Raising a lower bound one operator at a time: 3 electrons in 4 orbitals of Sc(NH₃)(CO)₄

Sc(NH₃)(CO)₄, square pyramidal at the metal. Bond lengths in Å: Sc–C8, Sc–C10, Sc–C12 2.02; C12–O13 1.15. We keep 3 electrons in 4 localized ROHF/6-31G orbitals of the doublet, and freeze the other 84. Filled in the mean field: 1 = π(C12–O13). Half filled: 2 = d(Sc) + p(C8) + p(C10) + p(C12). Empty: 3 = π*(Sc–C12–O13), 4 = s(Sc).

Let a_p and b_p remove an up and a down electron from orbital p, and E_pq = a_p†a_q + b_p†b_q. Then H = Σ h_pq E_pq + ½ Σ (pq|rs) (E_pq E_rs − δ_qr E_ps) is defined by these rounded integrals, with h_pq = h_qp and (pq|rs) = (qp|rs) = (rs|pq). Any others are set to zero. That can drop small repulsion integrals, apart from their mean field, which we add to h. With that and the rounding, this H is only a model of the active space. Energies are in millihartree.
h11 = −1409, h22 = −561, h33 = −766, h44 = −211, h12 = 46, h13 = 73, h14 = 5, h23 = −162, h24 = 6, h34 = −45
(11|11) = 613, (11|22) = 198, (11|33) = 452, (11|44) = 175, (22|22) = 244, (22|33) = 236, (22|44) = 214, (33|33) = 452, (33|44) = 218, (44|44) = 218
(12|12) = 20, (13|13) = 118, (14|14) = 2, (23|23) = 42, (24|24) = 19, (34|34) = 5
(11|12) = −54, (11|13) = −92, (11|14) = −5, (11|23) = 104, (11|24) = −2, (11|34) = 7, (22|12) = 9, (22|13) = 15, (22|23) = −15, (22|24) = −14, (22|34) = −2, (33|12) = −3, (33|13) = 23, (33|23) = 69, (33|34) = 2, (44|12) = 11, (44|13) = 23, (44|23) = −10, (44|24) = 4, (44|34) = −2
(12|13) = 46, (12|14) = 2, (12|23) = −8, (13|14) = 4, (13|23) = −5, (14|24) = 2, (23|34) = 4

E₀ is the lowest energy of this finite-basis H for 3 electrons with total spin 1/2. ⟨H⟩ is linear in the moments γ_pq = ⟨E_pq⟩ and Γ(pq|rs) = ⟨E_pq E_rs⟩ − δ_qr γ_ps, the spin-free one- and two-electron reduced density matrices (RDMs). As H is real, we can take the state to be real, with γ_pq = γ_qp and Γ(pq|rs) = Γ(rs|pq) = Γ(qp|sr). Minimizing ⟨H⟩ over all values of the moments that meet a chosen set of necessary conditions is a semidefinite program, and gives a lower bound (the variational 2-RDM method, or bootstrap).

Our operators are the excitations E_pq, the triplet excitations M_pq = √6 b_p†a_q, the singlet pairs S_pq = b_q a_p + b_p a_q, the triplet pairs T_pq = √6 a_q a_p, the hole pairs S† and T†, and c_p = √2 a_p and c†. The square roots only clear fractions. Averaging a state over all directions of its spin leaves γ and Γ unchanged, so we always do so, for trial states too. Then γ and Γ determine the averages of our operators' products. Normal ordering gives
⟨E_pq†E_rs⟩ = δ_pr γ_qs + Γ(qp|rs)
⟨M_pq†M_rs⟩ = 3δ_pr γ_qs − Γ(qp|rs) − 2Γ(qs|rp)
⟨S_pq†S_rs⟩ = Γ(pr|qs) + Γ(ps|qr)
⟨T_pq†T_rs⟩ = Γ(pr|qs) − Γ(ps|qr)
For holes, add 2δ_pq w_rs + 2δ_rs w_pq − δ_ps w_rq − δ_rq w_ps to each Γ(pq|rs), where w = δ − γ.

The N-representability conditions that we impose are:
- Sum rules, two for the number of electrons and one for the total spin: Σ γ_pp = 3, Σ_r Γ(pq|rr) = 2γ_pq and Σ Γ(pq|qp) = 0.
- Box bounds: 0 ≤ γ_pp ≤ 2, 0 ≤ Γ(pp|qq) ≤ 4, and any other γ is within ±1 and Γ within ±2.
- ⟨A†A⟩ ≥ 0 for each single operator A above.
- The square O†O has ⟨O†O⟩ ≥ 0 for every real combination O of the operators in a chosen basis, so that their moment matrix ⟨A†B⟩ is positive semidefinite. It has a block for each type of operator, and the constant 1 counts as type E. Complete blocks give the P (S, T), Q (S†, T†) and G (E, M) conditions.

This H is small enough to diagonalize, so we do that first. To make a trial state, we take the main kets of the exact lowest state, and optimize and round their amplitudes. This trial state, which we don't normalize, gives an upper bound. In its kets, pq creates the singlet pair a_p†b_q† + a_q†b_p†, pp creates a_p†b_p†, and a lone p creates a_p†.
ψ = 200|11 2⟩ − 22|33 2⟩ + 10|22 3⟩ − 5|11 3⟩ + 3|13 2⟩ − 2|23 1⟩ − |34 2⟩
Its energy is U ≈ −2405.275, and its correlation energy, counted from its first ket, is 15.3. The orbitals hold 1.97, 1.00, 0.03 and 0.00 electrons. By the gap we mean U minus the lower bound, and by a gain or loss a rise or fall of the lower bound. We also solve with complete blocks beforehand, and use that bound and E₀ to judge our progress and decide when to stop.

We start with the operators that come nearest to annihilating ψ, those whose ⟨A†A⟩ in ψ is under 0.3 times its average over all states with this number and spin:
Block E: E12, E13, E14, E23, E24, E33, E34, E43, E44
Block M: all but M21, M22, M31, M32, M41 and M42
Block S: all but S11 and S12
Block S†: S11†, S12†, S13†, S14†, S22†
Block T: all but T12
Block T†: T12†, T13†, T14†
Block c: c3, c4
Block c†: c1†
The bound is then −2908.

At each step we look for single operators or small groups that would rule out the current minimizer, and shortlist them, mainly by cheap estimates that use ψ. We try each candidate by solving again, and keep the one that raises the bound most per operator. Those that we show or work through are picked afterwards: the winner, and a sample that favours large gains and violations. Choices are made before rounding, and ties or very near ties are broken arbitrarily. Gains, losses and computed bounds follow from the rounded gaps, so a very small gain or loss shows as zero. Moments, matrix entries, weights and other diagnostics are each rounded from unrounded values, so they can disagree in the last digits, or show as zero when small. Numbers are computed in floating point unless they are called proved. Proved bounds are rounded outwards, and the windows between them come from the printed numbers, as do percentages. By the minimizer we mean the optimal moments, taken near their analytic centre if they aren't unique.

The dual solution is a certificate: it writes ⟨H⟩ as the bound plus nonnegative terms, such as weighted squares. A term's slack is its value in ψ, so the slacks add up to the gap and show where the bound, or ψ, falls short. In a tight certificate, an operator's square can therefore have a large weight only if the operator nearly annihilates ψ. A certificate's split into squares isn't unique, so squares that we quote in different places can come from different splits. In tables, O combines the new operators, and perhaps some already in the basis, so that its square has a negative average at the minimizer.

Step 1. The gap is 503. We try 32 candidates, and show 9.
Terms with most slack, taking at most one from each block: 118(2 + Γ(13|13)) has 210; 92(2 + Γ(12|13)) has 179.
The off-diagonal moments that lower the minimizer's energy most, relative to ψ, are Γ(13|13) = −2 (−0.22 in ψ; coefficient 118 in ⟨H⟩, counting every term with this moment), Γ(12|13) = −2 (−0.05 in ψ; coefficient 92 in ⟨H⟩) and Γ(11|13) = 1 (0.04 in ψ; coefficient −184 in ⟨H⟩).
add | O | ⟨O†O⟩ | in ψ | gain
E31 | E12 + E13 + E31 | −6.0 | 1.5 | 422
M22 | M13 + 0.7 M22 | −5.5 | 1.5 | 42
M31 | M12 + M13 − M31 | −18 | 4.5 | 435
M41 | M12 + M13 − M41 | −18 | 6.0 | 44
S12 | S33 − 0.9 S12 | −6.4 | 0.84 | 62
S23† | S11† + 0.9 S23† | −6.4 | 0.67 | 216
S23†, S33†, S34† | S11† + 0.6 S23† + 0.5 S34† + 0.4 S33† | −10 | 1.1 | 479
S34† | S11† + 0.8 S34† | −5.1 | 1.3 | 24
T23† | T12† − 0.7 T23† | −4.1 | 1.4 | 18
We keep M31, which moves an electron from π(C12–O13) to π*(Sc–C12–O13) and flips its spin. To see why M13 and M31 go together, note that M13|33 2⟩ = −M31|11 2⟩. These kets have amplitudes −22 and 200 in ψ, so they cancel in M13 − 0.11 M31. Its square averages to 0.0078 in ψ, against 0.079 for M13 alone. The new certificate has M31 in the square of M13 + 0.78 M12 − 0.25 M31 − 0.22 M44 + …, with weight 79, and its cross terms with M31 supply all of the coefficient 118 of Γ(13|13) in ⟨H⟩.

Step 2. The gap is 68.1. We try 24 candidates, and show 9.
Slack in each block or other part of the certificate, leaving out any that rounds to zero: box bounds 54, E 1, M 10, S 1, S† 2.
Terms with most slack: 16(2 − Γ(12|23)) has 32; the square of M13 + 0.82 M12 − 0.26 M31 − 0.18 M44 + … with weight 71 has 9.
The minimizer has Γ(12|14) = −2 (0.00 in ψ; coefficient 4 in ⟨H⟩), γ11 = 1.92, γ44 = 0.00, Γ(12|21) = −0.95 and Γ(14|41) = 0.00. For O = E14 + 0.8 E21,
⟨O†O⟩ = [γ44 + Γ(14|41)] + 0.64[γ11 + Γ(12|21)] + 1.6Γ(12|14) = 0.00 + 0.62 − 3.20 = −2.58, against 0.63 in ψ.
Adding E21 would constrain Γ(12|23) and Γ(12|14), whose box-bound terms have slack 32 + 8 = 40. It gains 42.9.
Other candidates:
add | O | ⟨O†O⟩ | in ψ | gain
E11 | E12 + 0.4 E11 | −0.92 | 0.65 | 1.7
M21 | M14 − 0.8 M21 | −7.8 | 1.9 | 41.9
M32 | M12 + 0.5 M32 | −1.1 | 0.72 | 21.1
M41 | M14 + M24 − M41 | −18 | 5.9 | 20.0
S12 | S44 + 0.9 S12 | −6.4 | 0.80 | 37.6
S23† | S12† − 0.8 S23† | −2.5 | 0.64 | 40.2
S24† | S11† + 0.9 S24† | −6.4 | 0.87 | 9.4
T23† | T13† − 0.7 T23† | −2.7 | 1.5 | 27.5
We keep E21.

Step 3. The gap is 25.24. We try 23 candidates, and show 8.
The minimizer has γ12 = −1 (0.00 in ψ; coefficient 92 in ⟨H⟩), γ22 = 1.01 and Γ(12|21) = −0.97. For O = E12 + 0.6,
⟨O†O⟩ = [γ22 + Γ(12|21)] + 0.36 + 1.2γ12 = 0.04 + 0.36 − 1.20 = −0.80, against 0.38 in ψ.
Adding the constant would constrain γ12, whose box-bound term has slack 2.0. It gains 1.68.
Other candidates:
add | O | ⟨O†O⟩ | in ψ | gain
E41 | E14 + 0.6 E41 | −1.7 | 0.71 | 11.76
M41 | M14 − 0.6 M41 | −5.1 | 2.1 | 12.06
M42 | M14 − 0.8 M42 | −7.7 | 1.9 | 8.03
S12 | S44 + 0.9 S12 | −6.4 | 0.80 | 10.10
S44† | S11† + 0.6 S44† | −3.3 | 1.5 | 11.87
T24† | T14† − 0.6 T24† | −2.3 | 1.2 | 1.53
c2† | c1† − 0.6 c2† | −0.78 | 0.39 | 1.51
We keep M41, which moves an electron from π(C12–O13) to s(Sc) and flips its spin.

If a square averages to −v at the minimizer, forcing it up to zero should raise the bound by about kv²/2, where k is its stiffness. A new operator often gains more than that, since it allows other squares too. One extra solve gives the stiffness of every square: 1/k = gᵀ(∇²Φ)⁻¹g, where g is the gradient of that average with respect to the independent moments, and Φ = −μ Σ log det is the interior-point solver's barrier, summed over the blocks and scalar inequalities, at the central path's point with μ = gap/200. These estimates can be a poor guide, so we leave them out at steps where box bounds account for much of the gap, and out of a step's table, or its set of worked examples, if that has an estimate far above the gap.

Step 4. The gap is 13.18. We try 22 candidates, and show 8.
Slack by part: box bounds 2.0, E 5.1, M 4.6, S 0.1, S† 1.0, T 0.4.
Terms with most slack: the square of E13 − 0.38 E23 + 0.24 E21 + 0.17 E44 + … with weight 86 has 5.1; the square of M13 + 0.48 M12 − 0.18 M31 − 0.08 M23 + … with weight 101 has 4.1; 2.0(1 + γ12) has 2.0.
(a) The minimizer has γ12 = −1 (0.00 in ψ; coefficient 92 in ⟨H⟩). For A = S13† and B = S23†,
⟨A†A⟩ = 2 − γ11 − γ33 + Γ(11|33) + Γ(13|31) = 0.02
⟨A†B⟩ = −γ12 + Γ(12|33) + Γ(13|32) = 1.01, ⟨B†B⟩ = 2 − γ22 − γ33 + Γ(22|33) + Γ(23|32) = 0.98
So O = A − 0.6B has ⟨O†O⟩ = −0.84, against 0.36 in ψ.
Adding S23† would give the enlarged matrix the lowest eigenvalue −0.69, whose eigenvector's square has stiffness 65, which suggests a gain of 15, except that a gain can't exceed the gap. It gains 5.20.
(b) The minimizer has γ12 = −1 (0.00 in ψ; coefficient 92 in ⟨H⟩). For A = T13† and B = T23†,
⟨A†A⟩ = 6 − 3γ11 − 3γ33 + Γ(11|33) − Γ(13|31) = 0.07
⟨A†B⟩ = −3γ12 + Γ(12|33) − Γ(13|32) = 3.03, ⟨B†B⟩ = 6 − 3γ22 − 3γ33 + Γ(22|33) − Γ(23|32) = 2.85
So O = A − 0.6B has ⟨O†O⟩ = −2.5, against 1.1 in ψ.
Adding T23† would give eigenvalue −1.9 and stiffness 7.8, so we expect 14, except that a gain can't exceed the gap. It gains 1.81.
(c) The minimizer has Γ(12|22) = −1.01 (0.00 in ψ; coefficient 18 in ⟨H⟩), Γ(11|22) = 1.96, Γ(12|21) = −0.97 and Γ(22|22) = 0.02. For O = S22 + 0.8 S12,
⟨O†O⟩ = 2Γ(22|22) + 0.64[Γ(11|22) + Γ(12|21)] + 3.2Γ(12|22) = 0.04 + 0.63 − 3.23 = −2.56, against 0.64 in ψ.
Adding S12 would give eigenvalue −1.6 and stiffness 15, so we expect 19, except that a gain can't exceed the gap. It gains 2.19.
Gains from other candidates: the constant → 1.68; M21 → 2.60; M22 → 2.51; M32 → 0.86; S33† → 2.32.
We keep S23†. The new certificate has S23† in the square of S11† − 0.49 S12† + 0.31 S23† − 0.08 S14† + …, with weight 51, and its cross terms with S23† supply 64 of the coefficient 92 of Γ(12|13) in ⟨H⟩.

Step 5. The gap is 7.98. We try 22 candidates, and show 11.
(a) The minimizer has Γ(12|13) = −0.13 (−0.05 in ψ; coefficient 92 in ⟨H⟩) and Γ(13|13) = −0.26 (−0.22 in ψ; coefficient 118 in ⟨H⟩). For A = M13, B = M21 and C = M31,
⟨A†A⟩ = 3γ33 − 2Γ(11|33) − Γ(13|31) = 0.110
⟨A†B⟩ = −3Γ(12|13) = 0.38, ⟨B†B⟩ = 3γ11 − 2Γ(11|22) − Γ(12|21) = 2.91
⟨A†C⟩ = −3Γ(13|13) = 0.78, ⟨B†C⟩ = −2Γ(11|23) − Γ(12|31) = −0.08, ⟨C†C⟩ = 3γ11 − 2Γ(11|33) − Γ(13|31) = 5.83
So O = A − 0.13B − 0.1C has ⟨O†O⟩ = −0.039, against 0.020 in ψ.
Adding M21 would give eigenvalue −0.062 and stiffness 1300, so we expect 2.5. It gains 4.14.
(b) The minimizer has Γ(13|24) = −0.25 (0.00 in ψ; coefficient 0 in ⟨H⟩), γ11 = 1.95, γ44 = 0.001, Γ(13|31) = −0.01 and Γ(24|42) = 0.000. For O = E24 + 0.1 E31,
⟨O†O⟩ = [γ44 + Γ(24|42)] + 0.01[γ11 + Γ(13|31)] + 0.2Γ(13|24) = 0.001 + 0.019 − 0.050 = −0.030, against 0.020 in ψ.
Adding E31 would give eigenvalue −0.069 and stiffness 80, so we expect 0.19. It gains 2.79.
(c) The minimizer has Γ(11|11) = 1.93 (1.97 in ψ) and Γ(12|13) = −0.13 (−0.05 in ψ; coefficient 92 in ⟨H⟩). For A = S11†, B = S23† and C = S33†,
⟨A†A⟩ = 4 − 4γ11 + 2Γ(11|11) = 0.065
⟨A†B⟩ = 2Γ(12|13) = −0.25, ⟨B†B⟩ = 2 − γ22 − γ33 + Γ(22|33) + Γ(23|32) = 0.99
⟨A†C⟩ = 2Γ(13|13) = −0.52, ⟨B†C⟩ = −2γ23 + 2Γ(23|33) = −0.08, ⟨C†C⟩ = 4 − 4γ33 + 2Γ(33|33) = 3.88
So O = A + 0.2B + 0.1C has ⟨O†O⟩ = −0.064, against 0.010 in ψ.
Adding S33† would give eigenvalue −0.074 and stiffness 1500, so we expect 4.1. It gains 5.63.
Gains from other candidates: E41 → 0.07; E42 → 0.08; M21, M22 and M32 → 6.21; M22 → 1.57; M32 → 0.99; S11 → 1.25; S11 and S12 → 2.67; S34† → 0.06.
We keep S33†, which puts a singlet pair into π*(Sc–C12–O13). Note that S11†|33 2⟩ = S33†|11 2⟩. These kets have amplitudes −22 and 200 in ψ, so they cancel in S11† + 0.11 S33†. Its square averages to 0.010 in ψ, against 0.058 for S11† alone. The new certificate has S33† in the square of S11† − 0.2 S12† + 0.14 S23† + 0.11 S33† + …, with weight 142, and its cross terms with S33† supply 63 of the coefficient 118 of Γ(13|13) in ⟨H⟩.

Step 6. The gap is 2.350. We try 17 candidates, and show 6.
Slack by part: E 0.44, M 0.98, S 0.19, S† 0.73, T 0.01.
Terms with most slack: the square of M13 + 0.17 M33 + 0.15 M11 − 0.12 M31 + … with weight 79 has 0.7; the square of S11† − 0.39 S12† − 0.31 S22† + 0.2 S23† + … with weight 75 has 0.7; the square of E23 − 0.73 E44 − 0.71 E14 − 0.66 E34 + … with weight 8.7 has 0.42.
The minimizer has Γ(11|33) = 0.015 (0.002 in ψ). For A = M13, B = M33, C = M31 and D = M21,
⟨A†A⟩ = 3γ33 − 2Γ(11|33) − Γ(13|31) = 0.0825
⟨A†B⟩ = −3Γ(13|33) = −0.002, ⟨B†B⟩ = 3γ33 − 3Γ(33|33) = 0.08
⟨A†C⟩ = −3Γ(13|13) = 0.672, ⟨B†C⟩ = 3γ13 − 3Γ(13|33) = 0.13, ⟨C†C⟩ = 3γ11 − 2Γ(11|33) − Γ(13|31) = 5.87
⟨A†D⟩ = −3Γ(12|13) = 0.203, ⟨B†D⟩ = −Γ(12|33) − 2Γ(13|32) = 0.01, ⟨C†D⟩ = −2Γ(11|23) − Γ(12|31) = 0.10, ⟨D†D⟩ = 3γ11 − 2Γ(11|22) − Γ(12|21) = 2.95
So O = A + 0.2B − 0.1C − 0.06D has ⟨O†O⟩ = −0.0088, against 0.0021 in ψ.
Adding M21 would give eigenvalue −0.017 and stiffness 2000, so we expect 0.29. It gains 0.949.
Other candidates:
add | lowest eigenvector of the enlarged matrix | eigenvalue −v | eigenvector's square in ψ | k | kv²/2 | gain
M22 | 0.8 M13 + 0.5 M23 + 0.2 M12 + 0.09 M22 + … | −0.023 | 0.033 | 810 | 0.21 | 0.601
M42 | 0.9 M14 + 0.2 M13 + 0.2 M23 − 0.03 M42 + … | −0.0019 | 0.0050 | 320 | 0.001 | 0.038
S11 | 0.9 S33 + 0.3 S23 − 0.2 S13 + 0.1 S11 + … | −0.057 | 0.0021 | 680 | 1.1 | 0.911
S34† | 0.7 S11† + 0.4 S12† + 0.4 S22† + 0.03 S34† + … | −0.0012 | 0.0025 | 11000 | 0.008 | 0.026
T12 | T34 − 0.1 T24 − 0.1 T14 + 0.03 T12 + … | −0.0026 | 0.0037 | 74 | <0.001 | 0.009
We keep M21. The new certificate has M21 in the square of M13 − 0.59 M11 + 0.22 M12 − 0.06 M21 + …, with weight 83, and its cross terms with M21 supply 32 of the coefficient 92 of Γ(12|13) in ⟨H⟩.

Step 7. The gap is 1.401. We try 19 candidates, and show 10.
Slack by part: E 0.43, M 0.43, S 0.16, S† 0.36, T 0.02.
(a) The minimizer has γ24 = −0.58 (0.00 in ψ; coefficient 12 in ⟨H⟩), γ22 = 1.00, γ44 = 0.00, Γ(22|22) = 0.01, Γ(22|24) = 0.00, Γ(22|44) = 0.00 and Γ(24|42) = 0.00. For O = M24 + 0.5 M22,
⟨O†O⟩ = [3γ44 − 2Γ(22|44) − Γ(24|42)] + 0.25[3γ22 − 3Γ(22|22)] + [3γ24 − 3Γ(22|24)] = 0.00 + 0.74 − 1.74 = −1.00, against 0.75 in ψ.
Adding M22 would give eigenvalue −0.82 and stiffness 0.20, so we expect 0.067. It gains 0.874.
(b) The minimizer has Γ(24|44) = 0.00 and Γ(44|44) = 0.00. For O = E44 + 0.5 E42,
⟨O†O⟩ = [γ44 + Γ(44|44)] + 0.25[γ22 + Γ(24|42)] + [γ24 + Γ(24|44)] = 0.00 + 0.25 − 0.58 = −0.33, against 0.25 in ψ.
Adding E42 would give eigenvalue −0.29 and stiffness 1.8, so we expect 0.076. It gains 0.136.
Gains from other candidates: E32 → 0.124; M32 → 0.149; M42 → 0.158; S12 → 0.240; S24† → 0.130; S34† → 0.083; T12 → 0.126; c2 → 0.114.
We keep M22.

With 7 operators added, the bound is −2405.802 and the gap is 0.527. We stop here, because little is left to gain in this way.

To judge what completing one block would gain, we can add up kv²/2 over the negative eigenvectors that it would have at the last minimizer:
block | lowest eigenvalue | Σ kv²/2 | gain
E | −0.0057 | 0.003 | 0.069
M | −0.0047 | 0.005 | 0.078
S | −0.0055 | 0.030 | 0.164
S† | −0.0013 | 0.017 | 0.039
T | −0.0041 | 0.008 | 0.040
T† | 0.0048 | 0 | 0.000
Completing every block, which gives all of P, Q and G, would leave a gap of 0.294. Adding the T1 and T2 conditions as well, ⟨O†O + OO†⟩ ≥ 0 for every cubic O, would leave 0.138.

A cheaper search takes the candidate with the highest score per operator at each step, without trying the others. Let −v be the lowest eigenvalue that the candidate's block would have at the minimizer, and s the average in ψ of that eigenvector's square. To offset the factors √6, we divide the violations in blocks M, T and T† by 3 before comparing them. From the same start, each score picks up to 7 operators, and stops sooner if it finds no candidate that fits. These are its picks, and the gap after each:
By the violation v: S11 → 75.8; S12 → 14.13; S23† → 9.07; S33† → 1.346; M22 and M31 → 0.856; S34† → 0.673.
By the relative violation v/(v + s): S12 → 441; S23† → 251.6; S24† → 243.6; S11 → 9.04; S33† → 1.322; T12 → 1.269; S34† → 1.126.
By their product v²/(v + s): S11 → 75.8; S12 → 14.13; S33† → 7.96; S23† → 1.346; M21, M22 and M31 → 0.440.
The search above left 0.527 after 7 operators.

The sum-of-squares certificate for the conditions that we chose, rounded to rational numbers and verified in exact arithmetic, proves E₀ ≥ −2405.802. These are some of its main squares:
weight | operator | slack
149 | S13† − 0.8 S11† + 0.4 S12† + 0.1 S14† + … | 0.04
110 | M13 − 0.44 M11 + 0.19 M12 − 0.12 M31 + … | 0.18
81 | S13 + 0.18 S33 + 0.15 S23 − 0.04 S34 + … | 0.05
51 | S22 − 0.93 S23 + 0.2 S33 + 0.04 S14 + … | 0.05
26 | S22† + 0.09 S11† − 0.07 S23† + 0.03 S12† + … | 0.02
11 | S11† + 0.14 S12† + 0.11 S33† + 0.1 S23† + … | 0.01
Since S13† puts an electron into the nearly full π(C12–O13), it nearly annihilates ψ, and its square averages to only 0.0041 there.
Since M13 takes an electron from the nearly empty π*(Sc–C12–O13), it nearly annihilates ψ, and its square averages to only 0.079 there.
Note that S22†|11 3⟩ = −2 S23†|11 2⟩. These kets have amplitudes −5 and 200 in ψ, so they cancel in S22† − 0.05 S23†. Its square averages to 0.000005 in ψ, against 0.0025 for S22† alone.

With the trial state, we have proved −2405.802 ≤ E₀ ≤ −2405.274, a window of 0.528, or 3.5% of ψ's correlation energy. Our earlier diagonalization gave E₀ ≈ −2405.413, so the lower bound is off by 0.389 and the upper by 0.139.